The scattering parameter of the finite-range potential (1 − √r)² in the d wave, bounded by its Born series

In the continuum in three dimensions, H = −∇² + g v(r) (ħ = 1, mass ½), with v(r) = (1 − √r)² for r < 1 and v = 0 beyond. At zero energy and ℓ = 2 the radial function R approaches r² − a/r³. How tightly do N Born terms confine a at g = 600 and g = −398, and what changes with ℓ = 3?

Bounds are rounded outwards (lower ones down, upper ones up), as is the limit on the eigenvalues x, but coefficients in formulas go to the nearest. Percentages, except shares of μ, come from the printed numbers.

Expand R/r² = Σ(−g)ⁿfₙ from the free solution f₀ = 1. Later orders are bounded and solve −fₙ₊₁″ − 6fₙ₊₁′/r = v fₙ with fₙ₊₁′(1) = −5fₙ₊₁(1). Then a = m₀g − m₁g² + m₂g³ − …, with mₙ = fₙ₊₁(1).

v f₀ = 1 − 2√r + r
f₁ = 1/150 − r²/14 + 8r^(5/2)/75 − r³/24
m₀ = 1/4200 ≈ 0.0002380952
v f₁ = 1/150 − √r/75 + r/150 − r²/14 + 131r^(5/2)/525 − 457r³/1400 + 19r^(7/2)/100 − r⁴/24
f₂ = 541/20790000 − r²/2100 + 4r^(5/2)/5625 − r³/3600 + r⁴/504 − 524r^(9/2)/89775 + 457r⁵/70000 − 19r^(11/2)/5775 + r⁶/1584
m₁ = 1/3135000 ≈ 3.189793×10⁻⁷
m₂ ≈ 6.003923×10⁻¹⁰, m₃ ≈ 1.270166×10⁻¹², m₄ ≈ 2.818866×10⁻¹⁵, m₅ ≈ 6.390831×10⁻¹⁸, m₆ ≈ 1.463422×10⁻²⁰

These are moments of a positive measure μ on the eigenvalues x of the Birman–Schwinger kernel K = √v (−∇²)⁻¹ √v, and a = ∫ g dμ/(1 + gx). Here Tr K = 1/150 ≈ 0.0066667 and Tr K³ ≈ 1.4357×10⁻⁸, which exceeds each x³, so 0 < x < 1/411. For g > −411, Jensen's inequality for dμ shows that (g/4200)/(1 + 7g/5225) is below a for repulsion and above it for attraction. For x dμ it gives a ≤ g/4200 − (g²/3135000)/(1 + 0.00188223g). For (1 − 411x)dμ, whose mean is (m₁ − 411m₂)/(m₀ − 411m₁) ≈ 0.000674968, it gives a ≥ 0.000148072g/(1 + 0.000674968g) + 0.0000900237g/(1 + g/411). With m₀m₂ − m₁² ≈ 4.1203×10⁻¹⁴, m₀m₃ − m₁m₂ ≈ 1.1091×10⁻¹⁶ and m₁m₃ − m₂² ≈ 4.4686×10⁻²⁰, the two-point Gauss rule sharpens the first formula to (g/4200 + 3.21914×10⁻⁷ g²)/(1 + 0.00269175g + 1.08453×10⁻⁶ g²). Decimals are shown rounded, while these formulas, the Born sums and the bounds use unrounded ones. The tables use such rules for N moments, fixing nodes at the ends of the range as needed (Radau, Lobatto), and gaps are relative to a as found by direct integration.

At g = 600 the series diverges, its radius being below m₁/m₂ ≈ 531.3:
N | Born sum | lower | upper | gap
1 | 0.1429 | 0.0580 | 0.1429 | 98%
2 | 0.02802 | 0.0791 | 0.0962 | 20%
3 | 0.1577 | 0.0851 | 0.0890 | 4.5%
4 | −0.006904 | 0.08609 | 0.08683 | 0.86%
5 | 0.2123 | 0.086314 | 0.086472 | 0.18%
6 | −0.08588 | 0.0863954 | 0.086429 | 0.039%
7 | 0.3238 | 0.0863992 | 0.0864036 | 0.0051%
Direct integration (uncertified) gives 0.0864024, so the upper bound has 58% of the slack at N = 4.

At g = −398 the sector has no bound state, since 398 < 411:
N | Born sum | lower | upper | gap
1 | −0.09476 | −3.00 | −0.094 | 523%
2 | −0.1453 | −1.70 | −0.203 | 269%
3 | −0.1831 | −1.214 | −0.296 | 165%
4 | −0.2150 | −1.076 | −0.435 | 115%
5 | −0.2432 | −0.959 | −0.514 | 80%
6 | −0.2686 | −0.837 | −0.5489 | 52%
7 | −0.2917 | −0.660 | −0.5545 | 19%
Direct integration (uncertified) gives −0.5556, so the four-term sum misses by 61% and the Gauss rule by 22%.

With ℓ = 3, R approaches r³ − a/r⁴, R/r³ = Σ(−g)ⁿfₙ, f₀ = 1 and −fₙ₊₁″ − 8fₙ₊₁′/r = v fₙ with fₙ₊₁′(1) = −7fₙ₊₁(1):
v f₀ = 1 − 2√r + r
f₁ = 1/210 − r²/18 + 8r^(5/2)/95 − r³/30
m₀ = 1/11970 ≈ 0.00008354219
v f₁ = 1/210 − √r/105 + r/210 − r²/18 + 167r^(5/2)/855 − 44r³/171 + 43r^(7/2)/285 − r⁴/30
f₂ = 2117/165904200 − r²/3780 + 4r^(5/2)/9975 − r³/6300 + r⁴/792 − 668r^(9/2)/176985 + 11r⁵/2565 − 172r^(11/2)/78375 + r⁶/2340
m₁ = 2053/41337796500 ≈ 4.966399×10⁻⁸
m₂ ≈ 4.617086×10⁻¹¹, m₃ ≈ 5.106457×10⁻¹⁴
Now Tr K = 1/210 ≈ 0.0047619 and Tr K² = 59/20738025 ≈ 2.8450×10⁻⁶, so 0 < x < 1/592. For g > −592, 0.0000716317g/(1 + 0.000412456g) + 0.0000119105g/(1 + g/592) ≤ a ≤ g/11970 − (4.96640×10⁻⁸ g²)/(1 + 0.000929665g). At g = 600 that is 0.03800 ≤ a ≤ 0.03865, around the integrated 0.038336, a gap of 1.7% instead of 4.5%. The Gauss rule (g/11970 + 6.88589×10⁻⁸ g²)/(1 + 0.00141872g + 2.90732×10⁻⁷ g²) gives a ≥ 0.038301. Numerically, the largest x is 1/763.3 instead of 1/432.6, and its share of μ 22% instead of 40%.